A ladder of bounds on the lowest ¹Σg⁺, ³Σu⁺ and ¹Σu⁺ levels of two electrons on four charges 2/3 (line, R = 2.5 bohr)

Two electrons move in the continuum around fixed point charges: X(1), X(2), X(3) and X(4) lie on a line in that order, with spacing R, where R = 2.5. In atomic units Ĥ = h₁ + h₂ + 1/r₁₂, with h = −∇²/2 − (2/3)/r_X(1) − (2/3)/r_X(2) − (2/3)/r_X(3) − (2/3)/r_X(4). Energies omit the Coulomb energy among the centres, 3·(4/9)/2.5 + 2·(4/9)/5 + (4/9)/7.5 ≈ 0.770. The point group is D∞h, of whose rotations about the z axis only multiples of 45° are used to sort the states. In each of the sectors ¹Σg⁺ (totally symmetric), ³Σu⁺ (transforming like z) and ¹Σu⁺, the levels are E₀ ≤ E₁ ≤ …, with each multiplet counted once. Enclose E₀.

Bounds are rounded outwards (lower ones and ρ down, upper ones up). Percentage gaps come from the printed numbers.

The simplest bound unites the centres. With the hydrogen-like g_A = −∇²/2 − (8/3)/r_A, h = (1/4)g_X(1) + (1/4)g_X(2) + (1/4)g_X(3) + (1/4)g_X(4), so dropping the repulsion and filling each g's shells gives at least −64/9 for singlets (1s²) and −40/9 for triplets (1s 2s). The states of h below −0.176 are counted by the eigenvalues above 1 of its Birman–Schwinger kernel. Expanding that in 1540 Sturmians, with a bound on the rest, shows that eigenvalue number 28 is at most 0.984, so there are only 27: 5×σg + 4×σu + 3×πu + 2×πg + 2×δg + δu + φu. Gaussian orbitals |i⟩ approximate those, and πu + σu + σg + πg more allow for correlation. Bounds on their residuals prove h ≥ Σ eᵢ|i⟩⟨i| − 0.176(1 − P), where P projects on all 33. These are the main ones used below, with their radius about the centre of charge, their mean inverse distance from each kind of centre (which shows where they sit) and their e:

orbital | √⟨r²⟩ | ⟨1/r_X(1)⟩ | ⟨1/r_X(2)⟩ | e
1σg | 2.29 | 0.31 | 0.62 | −0.9179
1σu | 3.29 | 0.42 | 0.45 | −0.7598
2σg | 4.06 | 0.44 | 0.35 | −0.5807
2σu | 4.7 | 0.33 | 0.40 | −0.4128
3σg | 5.1 | 0.20 | 0.26 | −0.3833
3σu | 6.6 | 0.23 | 0.19 | −0.2829

¹Σg⁺ has 6·7/2 (σg⊗σg) + 5·6/2 (σu⊗σu) + 4·5/2 (πu⊗πu) + 3·4/2 (πg⊗πg) + 2·3/2 (δg⊗δg) + 1·2/2 (δu⊗δu) + 1·2/2 (φu⊗φu) = 57 configurations. ³Σu⁺ has 6·5 (σg⊗σu) + 4·3 (πu⊗πg) + 2·1 (δg⊗δu) = 44 configurations. ¹Σu⁺ has 6·5 (σg⊗σu) + 4·3 (πu⊗πg) + 2·1 (δg⊗δu) = 44 configurations. Without repulsion a configuration has its bare energy, the sum of its e. A state with an electron outside P is only known to lie above −0.9179 − 0.176 = −1.0939, a ceiling on every bound from these orbitals. Bazley's projection restores part of the repulsion: by Cauchy–Schwarz, 1/r₁₂ is at least the operator that is (Q r₁₂ Q)⁻¹ on a set Q of configurations and 0 elsewhere, so that replacement lowers every level.

Alone in Q, a configuration is lifted by 1/⟨r₁₂⟩, which is less than its true ⟨1/r₁₂⟩, while the others stay at their bare energies. The lowest few are:

sector | configuration | bare | ⟨r₁₂⟩ | bare + 1/⟨r₁₂⟩ | ⟨1/r₁₂⟩
¹Σg⁺ | (1σg)² | −0.9179 − 0.9179 = −1.8358 | 2.921 | −1.49 | 0.458
¹Σg⁺ | (1σu)² | −0.7598 − 0.7598 = −1.5196 | 4.118 | −1.28 | 0.361
¹Σg⁺ | 1σg 2σg | −0.9179 − 0.5807 = −1.4986 | 4.101 | −1.25 | 0.366
¹Σg⁺ | 1σg 3σg | −0.9179 − 0.3833 = −1.3012 | 5.197 | −1.11 | 0.247
³Σu⁺ | 1σg 1σu | −0.9179 − 0.7598 = −1.6777 | 4.458 | −1.45 | 0.259
³Σu⁺ | 1σu 2σg | −0.7598 − 0.5807 = −1.3405 | 5.674 | −1.16 | 0.230
³Σu⁺ | 1σg 2σu | −0.9179 − 0.4128 = −1.3307 | 4.770 | −1.12 | 0.261
³Σu⁺ | 1σg 3σu | −0.9179 − 0.2829 = −1.2008 | 6.559 | −1.05 | 0.181
¹Σu⁺ | 1σg 1σu | −0.9179 − 0.7598 = −1.6777 | 2.830 | −1.32 | 0.473
¹Σu⁺ | 1σu 2σg | −0.7598 − 0.5807 = −1.3405 | 3.565 | −1.06 | 0.409
¹Σu⁺ | 1σg 2σu | −0.9179 − 0.4128 = −1.3307 | 4.636 | −1.11 | 0.349
¹Σu⁺ | 1σg 3σu | −0.9179 − 0.2829 = −1.2008 | 6.546 | −1.05 | 0.189

With Q made of all configurations of the lowest orbitals (17 s in all), each sector's first two levels are bounded as follows:

orbitals | size of Q in ¹Σg⁺ | E₀ ≥ | E₁ ≥ | size of Q in ³Σu⁺ | E₀ ≥ | E₁ ≥ | size of Q in ¹Σu⁺ | E₀ ≥ | E₁ ≥
1 | 1 | −1.5196 | −1.4986 | 0 | −1.6777 | −1.3405 | 0 | −1.6777 | −1.3405
2 | 2 | −1.4986 | −1.4956 | 1 | −1.4534 | −1.3405 | 1 | −1.3405 | −1.3307
3 | 4 | −1.4956 | −1.3012 | 2 | −1.4480 | −1.3307 | 2 | −1.3307 | −1.3249
5 | 5 | −1.4937 | −1.3012 | 2 | −1.4480 | −1.3307 | 2 | −1.3307 | −1.3249
7 | 10 | −1.4919 | −1.2595 | 6 | −1.4454 | −1.2008 | 6 | −1.3239 | −1.2008
12 | 15 | −1.4918 | −1.2590 | 10 | −1.4450 | −1.1424 | 10 | −1.3219 | −1.1318
18 | 29 | −1.4905 | −1.2573 | 18 | −1.4445 | −1.1399 | 18 | −1.3214 | −1.1318
27 | 39 | −1.4904 | −1.2565 | 28 | −1.4443 | −1.1394 | 28 | −1.3206 | −1.0995
30 | 48 | −1.4885 | −1.2544 | 35 | −1.4440 | −1.1389 | 35 | −1.3199 | −1.0987
33 | 57 | −1.4869 | −1.2528 | 44 | −1.4436 | −1.1385 | 44 | −1.3172 | −1.0967

For a normalized ψ of K symmetrized correlated Gaussians, λ = ⟨Ĥ⟩ is an upper bound and r = (Ĥ − λ)ψ is the residual. If λ < ρ ≤ E₁, then (Ĥ − E₀)(Ĥ − ρ) ≥ 0, which gives Temple's E₀ ≥ λ − ‖r‖²/(ρ − λ). Even with half its kinetic energy, h is certified to stay above −1.21. So with T the electrons' kinetic energy and any s > 0, Ĥ + c ≥ (T + s)/2 for c = 2.42 + s/2. Dividing the product by Ĥ + c discounts the residual's short wavelengths, and gives the weighted bound E₀ ≥ λ − μ(ρ + c)/(ρ − λ) for a certified μ ≥ 2⟨r|(T + s)⁻¹|r⟩. Both norms are rounded up far enough to cover the rounding of λ.

¹Σg⁺ has ρ = −1.253, s = 0.5 and c = 2.67:

K | λ | ‖r‖² | μ | Temple's bound | weighted bound | seconds
4 | −1.463 | 0.146 | 0.0351 | −2.159 | −1.700 | 0.07
8 | −1.4762 | 0.116 | 0.0125 | −1.996 | −1.5556 | 0.1
16 | −1.4807 | 0.0763 | 0.00310 | −1.816 | −1.5000 | 0.3
32 | −1.48181 | 0.0318 | 0.000554 | −1.621 | −1.48525 | 1.0
64 | −1.482001 | 0.0131 | 6.45×10⁻⁵ | −1.5393 | −1.482401 | 3.2
128 | −1.4820229 | 0.00519 | 5.47×10⁻⁶ | −1.5047 | −1.4820568 | 12
256 | −1.48202461 | 0.00209 | 5.68×10⁻⁷ | −1.49116 | −1.48202813 | 44

In the last row ρ − λ = 0.22902461, so the weighted bound subtracts 5.68×10⁻⁷·1.417/0.22902461 ≤ 0.00000352.

³Σu⁺ has ρ = −1.139, s = 0.5 and c = 2.67:

K | λ | ‖r‖² | μ | Temple's bound | weighted bound | seconds
4 | −1.428 | 0.169 | 0.0271 | −2.013 | −1.572 | 0.07
8 | −1.4372 | 0.108 | 0.00870 | −1.800 | −1.4819 | 0.2
16 | −1.4401 | 0.0675 | 0.00244 | −1.665 | −1.4526 | 0.4
32 | −1.44107 | 0.0299 | 0.000359 | −1.5401 | −1.44289 | 0.9
64 | −1.441207 | 0.0129 | 3.87×10⁻⁵ | −1.4839 | −1.441404 | 2.9
128 | −1.4412201 | 0.00485 | 3.55×10⁻⁶ | −1.4573 | −1.4412381 | 13
256 | −1.44122124 | 0.00158 | 3.69×10⁻⁷ | −1.44645 | −1.44122311 | 53

In the last row ρ − λ = 0.30222124, so the weighted bound subtracts 3.69×10⁻⁷·1.531/0.30222124 ≤ 0.00000187.

¹Σu⁺ has ρ = −1.097, s = 0.5 and c = 2.67:

K | λ | ‖r‖² | μ | Temple's bound | weighted bound | seconds
4 | −1.288 | 0.186 | 0.0444 | −2.262 | −1.654 | 0.07
8 | −1.301 | 0.125 | 0.0157 | −1.914 | −1.423 | 0.2
16 | −1.3076 | 0.0805 | 0.00477 | −1.690 | −1.3433 | 0.4
32 | −1.30945 | 0.0410 | 0.000875 | −1.503 | −1.31593 | 0.9
64 | −1.309762 | 0.0151 | 9.61×10⁻⁵ | −1.3808 | −1.310473 | 2.7
128 | −1.3097956 | 0.00679 | 9.02×10⁻⁶ | −1.3418 | −1.3098623 | 10
256 | −1.30979846 | 0.00260 | 1.15×10⁻⁶ | −1.3221 | −1.30980697 | 42

In the last row ρ − λ = 0.21279846, so the weighted bound subtracts 1.15×10⁻⁶·1.573/0.21279846 ≤ 0.00000851.

Here are the lower bounds together. In brackets is each one's gap to the best upper bound, relative to the ionization energy (the ion's ground energy, from a separate trial function, less this level's upper bound: −0.918 + 1.482 = 0.564 for ¹Σg⁺, −0.918 + 1.441 = 0.523 for ³Σu⁺, −0.918 + 1.309 = 0.391 for ¹Σu⁺).

method | ¹Σg⁺ | ³Σu⁺ | ¹Σu⁺
united centres | −7.112 (998%) | −4.445 (574%) | −7.112 (1484%)
bare | −1.8358 (63%) | −1.6777 (45%) | −1.6777 (94%)
Bazley, one configuration | −1.5196 (6.7%) | −1.4534 (2.3%) | −1.3405 (7.9%)
Bazley, 33 orbitals | −1.4869 (0.86%) | −1.4436 (0.45%) | −1.3172 (1.9%)
Temple | −1.49116 (1.6%) | −1.44645 (1.0%) | −1.3221 (3.1%)
weighted | −1.48202813 (0.00062%) | −1.44122311 (0.00036%) | −1.30980697 (0.0022%)
E₀ ∈ | [−1.48202813, −1.48202461] | [−1.44122311, −1.44122124] | [−1.30980697, −1.30979846]

³Σu⁺ − ¹Σg⁺ is in [0.04080150, 0.04080689], and the first row whose bound on ³Σu⁺ proves that order is "Bazley, one configuration". ¹Σu⁺ − ¹Σg⁺ is in [0.17221764, 0.17222967], and the first row whose bound on ¹Σu⁺ proves that order is "Bazley, one configuration". Adding at most 0.771 for the centres puts ¹Σg⁺ below −0.711, at least 0.266 below separated centres with one 1s electron on a charge 2/3 and one 1s electron on another charge 2/3 (−2/9 − 2/9 = −4/9), which is not the only way to break up. Adding at most 0.771 for the centres puts ³Σu⁺ below −0.670, at least 0.225 below separated centres with one 1s electron on a charge 2/3 and one 1s electron on another charge 2/3. The lowest triplet is ³Σu⁺, as the same methods give ³Σg⁺ ≥ −1.2647, ³Πu ≥ −1.1658 and at least −1.0939 in every other sector. The last trial functions have these means, which are not bounds (Σ runs over the electrons, and equivalent centres are averaged):

state | kinetic energy | r₁₂ | 1/r₁₂ | Σ1/r_X(1) | Σ1/r_X(2)
¹Σg⁺ | 0.564 | 4.47 | 0.272 | 0.707 | 1.031
³Σu⁺ | 0.648 | 5.21 | 0.216 | 0.772 | 0.957
¹Σu⁺ | 0.618 | 4.31 | 0.284 | 0.716 | 0.943